Three-index conditions on a few orbitals: triplet m-xylylene (C₈H₈), (8e, 8o)

The model geometry, chosen for the triplet, is planar C2v, with these bond lengths in Å: C1–C2, C6–C7 1.38; C2–C3, C5–C6 1.43; C2–C8, C6–C8 1.41; C3–C4, C4–C5 1.38; C1–H1, C7–H7 1.07; C1–H2, C7–H6 1.07; C3–H3, C5–H5 1.08; C4–H4 1.08; C8–H8 1.08. Angles: C5–C4–C3 121°, C2–C3–C4 121°, C1–C2–C3 121°, H3–C3–C4 121°, H1–C1–C2 121°, H2–C1–C2 121°. Dihedral: H1–C1–C2–C3 0°. H is the Coulomb Hamiltonian of 8 electrons in the 8 natural orbitals of a ³B₂ CASSCF/6-31G solution, with 24 inner orbitals (13 a₁, 1 a₂, 1 b₁, 9 b₂) kept full. This finite model is defined by its integrals in double precision, and its lower bounds say nothing about the continuum.

Orbitals (C2v labels; main atomic weights):
1 (a₁): σ(C6–C8, C2–C8); C2/C6 2p 42%, C8 2s 29%
2 (b₂): σ(C6–C8, C2–C8); C8 2p 49%, C2/C6 2p 39%
3 (b₁): π(C6–C8, C2–C8); C2/C6 2p 42%, C8 2p 40%
4 (a₂): nonbonding π; C1/C7 2p 70%, C3/C5 2p 28%
5 (b₁): nonbonding π; C1/C7 2p 76%, C8 2p 23%
6 (b₁): π*(C6–C8, C2–C8); C2/C6 2p 41%, C8 2p 36%
7 (a₁): σ*(C6–C8, C2–C8); C8 2s 37%, C2/C6 2p 28%, C2/C6 2s 18%
8 (b₂): σ*(C6–C8, C2–C8); C8 2p 45%, C2/C6 2p 28%

The determinant Φ with occupations |22211000⟩ and unpaired spins up lies at −307.4143 hartree. E is H's lowest triplet eigenvalue, in millihartree (mEh) from there, and −E will be called the correlation energy. On which orbitals must T1 and T2′ be imposed to mend the DQG lower bound?

Energy bounds are rounded outwards (lower ones down, upper ones up). The gaps and percentages that follow come from the printed numbers.

⟨H⟩ is linear in the one- and two-electron density matrices (the moments), so its minimum under conditions that every state obeys is a lower bound, here certified in interval arithmetic. The minimizing moments are called the optimum. With annihilators a, occupations n = a†a and their total N, ⟨B†B⟩ ≥ 0 for any linear combination B of monomials aa (D), a†a† (Q) or a†a (G). For aaa (T1) or a†aa (T2), the three-electron terms cancel in ⟨B†B + BB†⟩ ≥ 0. T2′ is ⟨B†B + CC†⟩ ≥ 0, where C is of type a†aa and B adds single annihilators to it. With S_z = S = 1, the sum rules are ⟨X(N↑ − 5)⟩ = ⟨X(N↓ − 3)⟩ = ⟨XS₊⟩ = 0 for X = 1 or a†a.

Full CI (600 ³B₂ functions) gives a state Ψ with the leading weights |22211000⟩ 0.956, |22111100⟩ 0.014, |22011200⟩ 0.0052, |11211011⟩ 0.0040, |21111101⟩ 0.0040, |12111110⟩ 0.0034 and occupations 1.985, 1.983, 1.961, 1.000, 1.000, 0.039, 0.017, 0.016. Ψ proves E ≤ −64.3907 and is numerically exact, so a lower bound's gap to that is its own slack. DQG gives E ≥ −68.48 in 0.8 s, a gap of 4.0893 mEh, or 6.4% of the correlation energy.

Restricted to k orbitals, T1 and T2′ are matrices with one row for each operator, or C(2k,3) + 2k C(2k,2) + 2k rows. The DQG optimum, with (uncertified) occupations 1.982, 1.982, 1.957, 1.000, 1.000, 0.043, 0.018, 0.017, violates them by over 10⁻⁵ on 6 of the 28 pairs, 32 of the 56 triples and 62 of the 70 quadruples of orbitals. An eigenvalue is the least value of a condition's mean square over B with coefficients of norm 1. Each line below adds the conditions on one of the most violated sets to DQG, or on all sets of a size at once, as separate matrices.
orbitals | rows | lowest eigenvalue | E ≥ | DQG gap closed
{2,4} | 32 | −0.00038 | −68.48 | 0%
{4,8} | 32 | −0.00024 | −68.48 | 0%
{1,2,7} | 116 | −0.0021 | −68.39 | 2.2%
{2,7,8} | 116 | −0.0014 | −68.35 | 3.2%
{1,7,8} | 116 | −0.0014 | −68.43 | 1.2%
{1,2,7,8} | 288 | −0.0042 | −67.40 | 26%
{1,2,6,7} | 288 | −0.0024 | −68.35 | 3.2%
{1,2,3,7} | 288 | −0.0023 | −68.34 | 3.4%
{1,3,6,7} | 288 | −0.0022 | −68.34 | 3.4%
all pairs | 896 | – | −68.47 | 0.2%
all triples | 6496 | – | −68.29 | 4.6%

Now grow the best of those quadruples, 1, 2 [σ(C6–C8, C2–C8)] and 7, 8 [σ*(C6–C8, C2–C8)], by adding each time the orbital that exposes the lowest eigenvalue. The DQG optimum violates T1 on the set. Take B₁ = a₂↓a₂↑a₁↓ and B₂ = a₇↓a₇↑a₁↓ (braces are anticommutators).
rounded mean of | Ψ | DQG
{B₁†, B₁} = n₁↓n₂↑n₂↓ + (1−n₁↓)(1−n₂↑)(1−n₂↓) = 1 − n₁↓ − n₂↑ − n₂↓ + n₁↓n₂↑ + n₁↓n₂↓ + n₂↑n₂↓ | 0.9806 | 0.9850
{B₂†, B₂} = n₁↓n₇↑n₇↓ + (1−n₁↓)(1−n₇↑)(1−n₇↓) | 0.0017 | −0.0002
{B₁†, B₂} = [n₁↓ + (1−n₁↓)]a†₂↑a†₂↓a₇↓a₇↑ = a†₂↑a†₂↓a₇↓a₇↑ | −0.0318 | −0.0429
The last column's −0.0002 for B₂ is already impossible, and the cross term makes it worse. For B = B₁ + 14B₂, ⟨B†B + BB†⟩ = 0.9850 − 196×0.0002 − 28×0.0429 = −0.2554, against 0.4234 in Ψ.
The DQG optimum violates T2′ on the set. Take B₁ = a†₂↑a₇↓a₂↓ and B₂ = a†₁↑a₈↓a₂↓.
rounded mean of | Ψ | DQG
{B₁†, B₁} = (1−n₂↑)n₂↓n₇↓ + n₂↑(1−n₂↓)(1−n₇↓) = n₂↑ − n₂↑n₂↓ − n₂↑n₇↓ + n₂↓n₇↓ | 0.0056 | 0.0030
{B₂†, B₂} = (1−n₁↑)n₂↓n₈↓ + n₁↑(1−n₂↓)(1−n₈↓) | 0.0017 | −0.0003
{B₁†, B₂} = −[n₂↓ + (1−n₂↓)]a†₁↑a†₇↓a₈↓a₂↑ = −a†₁↑a†₇↓a₈↓a₂↑ | 0.0018 | 0.0025
The last column's −0.0003 for B₂ is already impossible, and the cross term makes it worse. For B = B₁ − B₂, ⟨B†B + BB†⟩ = 0.0030 − 0.0003 − 2×0.0025 = −0.0023, against 0.0037 in Ψ. With 288 rows on {1,2,7,8} (0.7 s), E ≥ −67.40: 26% of the DQG gap is closed.

Adding orbital 3, 4, 5 or 6 would expose an eigenvalue of −0.00083, −0.00070, −0.00019 or −0.00050, so 3 [π(C6–C8, C2–C8)] is next. The previous optimum violates T1 on the enlarged set. Take B₁ = a₇↑a₃↑a₁↓, B₂ = a₈↑a₃↓a₂↑ and B₃ = a₇↑a₃↓a₁↑, with {B₁†, B₂} = 0.
rounded mean of | Ψ | optimum
{B₁†, B₁} = n₁↓n₃↑n₇↑ + (1−n₁↓)(1−n₃↑)(1−n₇↑) = 1 − n₁↓ − n₃↑ − n₇↑ + n₁↓n₃↑ + n₁↓n₇↑ + n₃↑n₇↑ | 0.00555 | 0.00503
{B₂†, B₂} = n₂↑n₃↓n₈↑ + (1−n₂↑)(1−n₃↓)(1−n₈↑) | 0.00145 | 0.00180
{B₃†, B₃} = n₁↑n₃↓n₇↑ + (1−n₁↑)(1−n₃↓)(1−n₇↑) | 0.00286 | 0.00116
{B₁†, B₃} = [n₇↑ + (1−n₇↑)]a†₁↓a†₃↑a₃↓a₁↑ = a†₁↓a†₃↑a₃↓a₁↑ | −0.00142 | −0.00193
{B₂†, B₃} = [n₃↓ + (1−n₃↓)]a†₂↑a†₈↑a₇↑a₁↑ = a†₂↑a†₈↑a₇↑a₁↑ | −0.00137 | −0.00151
For B = B₁ + B₂ + 2B₃, the last column gives ⟨B†B + BB†⟩ = 0.00503 + 0.00180 + 4×0.00116 − 4×0.00193 − 4×0.00151 = −0.00229, against 0.00728 in Ψ.
The previous optimum violates T2′ on the enlarged set. Take B₁ = a†₁↑a₇↓a₃↑, B₂ = a†₃↑a₇↓a₁↑, B₃ = a†₃↓a₇↓a₁↓ and B₄ = a†₃↓a₈↓a₂↓, with {B₁†, B₂} = {B₁†, B₄} = {B₂†, B₄} = 0.
rounded mean of | Ψ | optimum
{B₁†, B₁} = (1−n₁↑)n₃↑n₇↓ + n₁↑(1−n₃↑)(1−n₇↓) = n₁↑ − n₁↑n₃↑ − n₁↑n₇↓ + n₃↑n₇↓ | 0.01602 | 0.01611
{B₂†, B₂} = n₁↑(1−n₃↑)n₇↓ + (1−n₁↑)n₃↑(1−n₇↓) | 0.00507 | 0.00459
{B₃†, B₃} = n₁↓(1−n₃↓)n₇↓ + (1−n₁↓)n₃↓(1−n₇↓) | 0.00256 | 0.00184
{B₄†, B₄} = n₂↓(1−n₃↓)n₈↓ + (1−n₂↓)n₃↓(1−n₈↓) | 0.00217 | 0.00183
{B₁†, B₃} = [n₇↓ + (1−n₇↓)]a†₃↑a†₃↓a₁↓a₁↑ = a†₃↑a†₃↓a₁↓a₁↑ | 0.00177 | 0.00319
{B₂†, B₃} = −[n₇↓ + (1−n₇↓)]a†₁↑a†₃↓a₃↑a₁↓ = −a†₁↑a†₃↓a₃↑a₁↓ | 0.00142 | 0.00193
{B₃†, B₄} = [(1−n₃↓) + n₃↓]a†₁↓a†₇↓a₈↓a₂↓ = a†₁↓a†₇↓a₈↓a₂↓ | −0.00138 | −0.00142
For B = B₁ + 2B₂ − 4B₃ − 3B₄, the last column gives ⟨B†B + BB†⟩ = 0.01611 + 4×0.00459 + 16×0.00184 + 9×0.00183 − 8×0.00319 − 16×0.00193 − 24×0.00142 = −0.01010, against 0.02679 in Ψ. With 580 rows on {1,2,3,7,8} (1.1 s), E ≥ −67.16: 32% of the DQG gap is closed.

Adding orbital 4, 5 or 6 would expose an eigenvalue of −0.00053, −0.0010 or −0.0021, so 6 [π*(C6–C8, C2–C8)] is next. The previous optimum violates T1 on the enlarged set. Take B₁ = a₈↓a₇↑a₃↓, B₂ = a₇↓a₆↑a₂↓ and B₃ = a₈↓a₆↑a₁↓, with {B₁†, B₂} = 0.
rounded mean of | Ψ | optimum
{B₁†, B₁} = n₃↓n₇↑n₈↓ + (1−n₃↓)(1−n₇↑)(1−n₈↓) = 1 − n₃↓ − n₇↑ − n₈↓ + n₃↓n₇↑ + n₃↓n₈↓ + n₇↑n₈↓ | 0.02307 | 0.02320
{B₂†, B₂} = n₂↓n₆↑n₇↓ + (1−n₂↓)(1−n₆↑)(1−n₇↓) | 0.00687 | 0.00738
{B₃†, B₃} = n₁↓n₆↑n₈↓ + (1−n₁↓)(1−n₆↑)(1−n₈↓) | 0.00687 | 0.00577
{B₁†, B₃} = [n₈↓ + (1−n₈↓)]a†₃↓a†₇↑a₆↑a₁↓ = a†₃↓a†₇↑a₆↑a₁↓ | 0.00429 | 0.00488
{B₂†, B₃} = [n₆↑ + (1−n₆↑)]a†₂↓a†₇↓a₈↓a₁↓ = a†₂↓a†₇↓a₈↓a₁↓ | −0.00595 | −0.00616
For B = B₁ − 3B₂ − 4B₃, the last column gives ⟨B†B + BB†⟩ = 0.02320 + 9×0.00738 + 16×0.00577 − 8×0.00488 − 24×0.00616 = −0.00494, against 0.01770 in Ψ.
The previous optimum violates T2′ on the enlarged set. Take B₁ = a†₃↓a₆↑a₁↑, B₂ = a†₁↓a₇↑a₁↑ and B₃ = a†₁↓a₈↑a₂↑, with {B₁†, B₃} = 0.
rounded mean of | Ψ | optimum
{B₁†, B₁} = n₁↑(1−n₃↓)n₆↑ + (1−n₁↑)n₃↓(1−n₆↑) = n₃↓ − n₁↑n₃↓ + n₁↑n₆↑ − n₃↓n₆↑ | 0.02021 | 0.01989
{B₂†, B₂} = n₁↑(1−n₁↓)n₇↑ + (1−n₁↑)n₁↓(1−n₇↑) | 0.00253 | 0.00227
{B₃†, B₃} = (1−n₁↓)n₂↑n₈↑ + n₁↓(1−n₂↑)(1−n₈↑) | 0.00158 | 0.00157
{B₁†, B₂} = −[n₁↑ + (1−n₁↑)]a†₁↓a†₆↑a₇↑a₃↓ = −a†₁↓a†₆↑a₇↑a₃↓ | −0.00429 | −0.00488
{B₂†, B₃} = [(1−n₁↓) + n₁↓]a†₁↑a†₇↑a₈↑a₂↑ = a†₁↑a†₇↑a₈↑a₂↑ | −0.00137 | −0.00153
For B = B₁ + 4B₂ + 3B₃, the last column gives ⟨B†B + BB†⟩ = 0.01989 + 16×0.00227 + 9×0.00157 − 8×0.00488 − 24×0.00153 = −0.00542, against 0.00771 in Ψ. With 1,024 rows on {1,2,3,6,7,8} (1.6 s), E ≥ −66.292: 54% of the DQG gap is closed.

Adding orbital 4 or 5 would expose an eigenvalue of −0.00095 or −0.0023, so 5 [nonbonding π] is next. With 1,652 rows on {1,2,3,5,6,7,8} (4.0 s), E ≥ −64.936: 87% of the DQG gap is closed.

Orbital 4 [nonbonding π] comes last. With 2,496 rows on {1,2,3,4,5,6,7,8} (9.5 s), E ≥ −64.5398: 96% of the DQG gap is closed, and 0.1491 mEh (0.23% of the correlation energy) is left.

So 6 of the 8 orbitals, with 41% of the rows, bring 56% of what all 8 gain.